Two-sided bounds on the three lowest D° levels of charges −1, −1/2, +2 with masses 1, 3, ∞

Particles 1, 2 and 3 have charges −1, −1/2, +2 and masses 1, 3, ∞, and move in continuous space. With ħ = 1,
H = p₁²/2 + p₂²/6 − 2/r₁ − 1/r₂ + 0.5/r₁₂,
where r₁ and r₂ are measured from particle 3.
The D° sector has L = 2 and odd parity. It has no s orbitals, so its continuum starts at E∞ = −0.5, the 2p energy of the pair (1, 3). Enclose its lowest levels E₁ ≤ E₂ ≤ E₃, relative to the binding energies Bₖ = E∞ − Eₖ.

Bounds and the final ranges are rounded outwards (lower ends down, upper ends up). Gaps, shortfalls and percentages in the text come from the printed numbers, unless stated otherwise.

Dropping the repulsion. Removing the positive term 0.5/r₁₂ lowers every level and leaves the hydrogenic energies −2/n₁² − 1.5/n₂², of which those with both particles above 2p lie in the continuum. So E₁ ≥ −0.66667 (2p3d), E₂ ≥ −0.59723 (3d2p), E₃ ≥ −0.59375 (2p4d) and E₄ ≥ −0.56000 (2p5d). Particle 1's orbital is named first, and the two are coupled to L = 2. The radial functions begin 2p ∝ r₁ exp(−r₁), 3d ∝ r₁² exp(−(2/3)r₁), 3d ∝ r₂² exp(−r₂), 2p ∝ r₂ exp(−1.5r₂), 4d ∝ r₂²(1 − 0.25r₂) exp(−0.75r₂) and 5d ∝ r₂²(1 − 0.4r₂ + 0.0343r₂²) exp(−0.6r₂).

Bazley's projection. Part of the repulsion can be put back: summed over the lowest j of these states, Cauchy–Schwarz gives 1/r₁₂ ≥ Σ |m⟩(D⁻¹)ₘₙ⟨n| with Dₘₙ = ⟨m|r₁₂|n⟩. For 2p3d, 3d2p, 2p4d and 2p5d,
D ≈ [4.36, −0.166, −0.954, −0.349; −0.166, 5.54, −0.0683, −0.0407; −0.954, −0.0683, 7.51, −1.92; −0.349, −0.0407, −1.92, 11.8],
0.5D⁻¹ ≈ [0.119, 0.00382, 0.0168, 0.00626; 0.00382, 0.0904, 0.00148, 6.65e-4; 0.0168, 0.00148, 0.0718, 0.0122; 0.00626, 6.65e-4, 0.0122, 0.0445],
whose diagonal keeps 89%, 86%, 89% and 83% of their mean repulsions 0.133, 0.105, 0.0809 and 0.0537. Adding such a matrix, unrounded, to the j energies and diagonalizing gives the bounds below, for some of the j tried. States left out keep their energies, and are named in brackets where they set a bound.
j | up to | E₁ ≥ | E₂ ≥ | E₃ ≥ | E₄ ≥
1 | 2p3d | −0.59723 (3d2p) | −0.59375 (2p4d) | −0.56000 (2p5d) | −0.55191
2 | 3d2p | −0.59375 (2p4d) | −0.56000 (2p5d) | −0.55205 | −0.54167 (2p6d)
3 | 2p4d | −0.56000 (2p5d) | −0.55603 | −0.54167 (2p6d) | −0.53062 (2p7d)
4 | 2p5d | −0.55603 | −0.54167 (2p6d) | −0.53062 (2p7d) | −0.52843
5 | 2p6d | −0.55603 | −0.53062 (2p7d) | −0.52854 | −0.52344 (2p8d)
7 | 2p8d | −0.55602 | −0.52854 | −0.51852 (2p9d) | −0.51746
8 | 2p9d | −0.55602 | −0.52854 | −0.51746 | −0.51500 (2p10d)
9 | 2p10d | −0.55602 | −0.52854 | −0.51746 | −0.51240 (2p11d)
10 | 2p11d | −0.55602 | −0.52854 | −0.51746 | −0.51184
14 | 2p15d | −0.55602 | −0.52854 | −0.51746 | −0.51184

Temple and Lehmann. Take the bound on E₄ as ρ = −0.51184. No level lies between E₃ and ρ, so (H − E₃)(H + 0.51184) ≥ 0. Any ψ with ⟨H⟩ < −0.51184 and variance σ² then gives E₃ ≥ ⟨H⟩ − σ²/(−0.51184 − ⟨H⟩). Temple's bound uses the third Rayleigh–Ritz function, and Lehmann's the function that maximizes the right-hand side, among
ψ = [Aw₂P(Ω) + Aw₁P(Ω − 2)] exp(−r₁ − 0.3r₂) + [Aw₁P(Ω − 1) + Aw₂P(Ω − 2)] exp(−0.3r₁ − 1.5r₂) + [Aw₂P(Ω − 2) + Aw₁P(Ω − 3)] exp(−1.2r₁ − 1.2r₂),
where wⱼ = xⱼ + iyⱼ, A = w₁z₂ − z₁w₂, and each P(n) is any polynomial of degree n in r₁, r₂, r₁₂ (absent for n < 0). For φ = Aw₂ exp(−r₁ − 0.3r₂), with θᵢ the angle at particle i,
Hφ/φ ≈ −0.515 − 0.7/r₂ + 0.5/r₁₂,
[H, r₁₂]φ/φ ≈ −3/r₁₂ + cos θ₁ + 0.1 cos θ₂ + (1/3)w₁/(w₂r₁₂),
so a factor 1 + 0.1875r₁₂ cancels φ's pole at r₁₂ = 0. The table gives the Ritz upper bound, that function's variance, the two lower bounds, and the gap from Lehmann to Ritz.
Ω | terms | Ritz | σ² | Temple | Lehmann | gap/B₃ | seconds
1 | 5 | −0.480 | 8.39e-4 | – | – | – | 0.02
2 | 17 | −0.5161 | 1.50e-4 | −0.552 | −0.5208 | 0.28 | 0.06
3 | 43 | −0.5167 | 6.87e-5 | −0.531 | −0.5181 | 0.083 | 0.2
4 | 89 | −0.51683 | 6.66e-6 | −0.5182 | −0.51714 | 0.018 | 0.4
5 | 161 | −0.516838 | 4.40e-7 | −0.516927 | −0.516881 | 0.0026 | 1
6 | 265 | −0.51683843 | 2.19e-8 | −0.5168429 | −0.5168410 | 1.5e-4 | 4
Up to Ω = 1 the Ritz value exceeds −0.51184, so no lower bound is given. Interval arithmetic certifies −0.5168410 ≤ E₃ ≤ −0.51683843, and the upper bound gives the scale B₃ ≈ 0.01684.

A certificate of 10 terms:
ψ = (1 − 0.871r₂ − 0.0516r₁₂ + 0.148r₂² + 0.0101r₂r₁₂ − 0.00624r₂³ − 0.00042r₂²r₁₂) Aw₂ exp(−r₁ − 0.3r₂) + (−4.5 − 1.67r₁ − 0.919r₁₂) Aw₂ exp(−1.2r₁ − 1.2r₂)
has ⟨H⟩ ≈ −0.51510 and σ² ≈ 1.00e-5. Subtracting 1.00e-5/0.00326 gives E₃ ≥ −0.5182, which is 0.081 B₃ short of the upper bound. Refitting without each term in turn, with unrounded coefficients, multiplies the shortfall by 1.0, 1.1, 1.1, 1.5, 1.2, 2.1, 1.2, 1.1, 1.1, 1.0. With so few terms the bound is still weaker than Bazley's −0.51746.

What mattered for E₃. With the space at Ω = 4 restricted in one way at a time, the unrounded bounds lie this far from the unrounded Ritz value at Ω = 6, in units of B₃:
restriction | terms | Ritz above | Lehmann below
full space | 89 | 3.8e-4 | 0.018
without exp(−0.3r₁ − 1.5r₂) | 59 | 0.0038 | 0.023
without exp(−1.2r₁ − 1.2r₂) | 75 | 0.0092 | 0.037
no r₁₂ in P | 46 | 0.0070 | 0.061
even powers of r₁₂ in P | 59 | 0.0015 | 0.042
P linear in r₁₂ | 72 | 4.4e-4 | 0.021
P quadratic in r₁₂ | 84 | 3.9e-4 | 0.018
only the factor Aw₂ | 55 | 0.0052 | 0.023
exact cusps for each factor and exponential | 51 | 0.015 | 0.039

Level 2. The lower bound on E₃, rounded down, now serves as ρ = −0.5169, with
ψ = [Aw₂P(Ω) + Aw₁P(Ω − 2)] exp(−r₁ − 0.63r₂) + [Aw₁P(Ω − 1) + Aw₂P(Ω − 2)] exp(−0.63r₁ − 1.5r₂) + [Aw₂P(Ω − 2) + Aw₁P(Ω − 3)] exp(−1.2r₁ − 1.2r₂). Its first term has Hφ/φ ≈ −0.56615 − 0.37/r₂ + 0.5/r₁₂.
Ω | terms | Ritz | σ² | Temple | Lehmann | gap/B₂ | seconds
1 | 5 | −0.51829 | 0.001128 | −1.33 | −0.557 | 1.4 | 0.02
2 | 17 | −0.52572 | 2.55e-4 | −0.555 | −0.537 | 0.42 | 0.06
3 | 43 | −0.52701 | 4.65e-5 | −0.5317 | −0.52763 | 0.023 | 0.2
4 | 89 | −0.527152 | 5.22e-6 | −0.52767 | −0.527188 | 0.0013 | 0.4
5 | 161 | −0.5271645 | 4.21e-7 | −0.527206 | −0.5271667 | 8.1e-5 | 1
6 | 265 | −0.52716523 | 2.46e-8 | −0.5271677 | −0.52716542 | 7.0e-6 | 4
At Ω = 2, by the unrounded values, Lehmann gives up about 1.6e-4 in ⟨H⟩ to cut σ² from 2.55e-4 to 9.80e-5. So −0.52716542 ≤ E₂ ≤ −0.52716523, and the upper bound gives the scale B₂ ≈ 0.02717.

A certificate of 9 terms:
ψ = (1 − 0.279r₂ + 0.0611r₂² − 0.0182r₁r₂ + 0.0215r₁r₁₂ − 0.00683r₂³ + 0.003r₁r₂² − 0.00333r₁r₂r₁₂) Aw₂ exp(−r₁ − 0.63r₂) + (0.196r₁₂) Aw₂ exp(−1.2r₁ − 1.2r₂)
has ⟨H⟩ ≈ −0.52666 and σ² ≈ 3.79e-5. Subtracting 3.79e-5/0.00976 gives E₂ ≥ −0.5306, which is 0.13 B₂ short of the upper bound. Refitted without each term in turn, the shortfall grows by factors of 3.7, 2.0, 2.1, 2.2, 3.0, 5.1, 2.4, 3.0, 2.1. With so few terms the bound is still weaker than Bazley's −0.52854.

Where the slack in E₂ is. By quadrature, each range of the larger distance holds these shares of the Ritz function's probability and variance:
max(r₁, r₂) | probability at Ω = 4 | σ² at Ω = 2 | σ² at Ω = 4
below 1 | < 0.1% | 3.4% | 18.7%
1 to 4 | 8.2% | 56.5% | 40.3%
4 to 10 | 19.8% | 30.7% | 21.5%
10 to 30 | 72.0% | 9.4% | 19.4%
above 30 | < 0.1% | < 0.1% | 0.1%

Level 1. The lower bound on E₂, rounded down, now serves as ρ = −0.5272, with
ψ = [Aw₂P(Ω) + Aw₁P(Ω − 2)] exp(−r₁ − 0.85r₂) + [Aw₁P(Ω − 1) + Aw₂P(Ω − 2)] exp(−0.85r₁ − 1.5r₂) + [Aw₂P(Ω − 2) + Aw₁P(Ω − 3)] exp(−1.2r₁ − 1.2r₂). Its first term has Hφ/φ ≈ −0.62042 − 0.15/r₂ + 0.5/r₁₂.
Ω | terms | Ritz | σ² | Temple | Lehmann | gap/B₁ | seconds
0 | 1 | −0.5438 | 0.00205 | −0.67 | −0.67 | 2.4 | 0.01
1 | 5 | −0.5502 | 2.98e-4 | −0.564 | −0.562 | 0.23 | 0.02
2 | 17 | −0.55155 | 3.47e-5 | −0.5530 | −0.55198 | 0.0083 | 0.08
3 | 43 | −0.551624 | 2.18e-6 | −0.551714 | −0.551660 | 7.0e-4 | 0.2
4 | 89 | −0.5516267 | 1.62e-7 | −0.5516334 | −0.5516297 | 5.8e-5 | 0.5
5 | 161 | −0.55162684 | 1.16e-8 | −0.55162732 | −0.55162713 | 5.6e-6 | 1
6 | 265 | −0.5516268437 | 1.63e-9 | −0.551626911 | −0.551626888 | 8.6e-7 | 4
So −0.551626888 ≤ E₁ ≤ −0.5516268437, and the upper bound gives the scale B₁ ≈ 0.05163.

A certificate of 8 terms:
ψ = (r₂ + 0.17r₁₂ − 0.17r₂² − 0.033r₁r₂ + 0.031r₁r₁₂ + 0.026r₂³) Aw₂ exp(−r₁ − 0.85r₂) + (1.4) Aw₂ exp(−0.85r₁ − 1.5r₂) + (0.68) Aw₂ exp(−1.2r₁ − 1.2r₂)
has ⟨H⟩ ≈ −0.55104 and σ² ≈ 5.33e-5. Subtracting 5.33e-5/0.02384 gives E₁ ≥ −0.5533, which is 0.032 B₁ short of the upper bound. Refitted without each term in turn, the shortfall grows by factors of 4.1, 4.1, 1.6, 1.9, 2.0, 2.0, 2.5, 1.3.

Lehmann's bound on E₁ at Ω = 4, with other proved values of ρ, each rounded down, and its shortfall from the upper bound −0.5516268437:
level that ρ bounds, and how | ρ | E₁ ≥ | shortfall/B₁
E₂, Bazley, j = 4 | −0.54167 | −0.5516347 | 1.5e-4
E₂, Bazley, j = 14 | −0.5286 | −0.5516300 | 6.1e-5
E₂, as above | −0.5272 | −0.5516297 | 5.5e-5
Lehmann's method can also skip a level. Bazley gives E₃ ≥ −0.5175, and if (H − E)(H + 0.5175) is negative on a two-dimensional space, then two levels lie in between, so E₁ > E. At Ω = 4 that gives E₁ ≥ −0.5516290, and cuts the shortfall from 5.5e-5 to 4.2e-5 B₁.
Taking E∞ for ρ, as if no level lay between, would return −0.512, which exceeds the upper bound and is false.

Bazley's slack. At j = 14, with an eigenvector of about 0.897 2p3d − 0.438 2p4d − 0.056 3d2p − 0.012 2p6d + …, the bound E₁ ≥ −0.55602 falls short of the best upper bound by 0.085 B₁. By the unrounded bounds, adding the single state 3p3d recovers 15% of the shortfall, 3d3p 4.3%, 3p4d 0.029%, 3d4p 0.12%, 3d4f 18% and 4p3d 1.5%. These gains needn't add, and these states together recover 38%.

What follows. Far out, particle 2 feels −0.5/r and has reduced mass 3, so B = 0.375/ν² defines an effective quantum number ν. The last 3 columns show how far each lower bound falls short of the best upper one, divided by that level's scale.
k | Bₖ | ν | no repulsion | Bazley | Lehmann
1 | 0.0516268437 to 0.0516268880 | 2.695 to 2.696 | 2.2 | 0.085 | 8.6e-7
2 | 0.02716523 to 0.02716542 | 3.715 to 3.716 | 2.6 | 0.051 | 7.0e-6
3 | 0.01683843 to 0.01684100 | 4.718 to 4.720 | 4.6 | 0.037 | 1.5e-4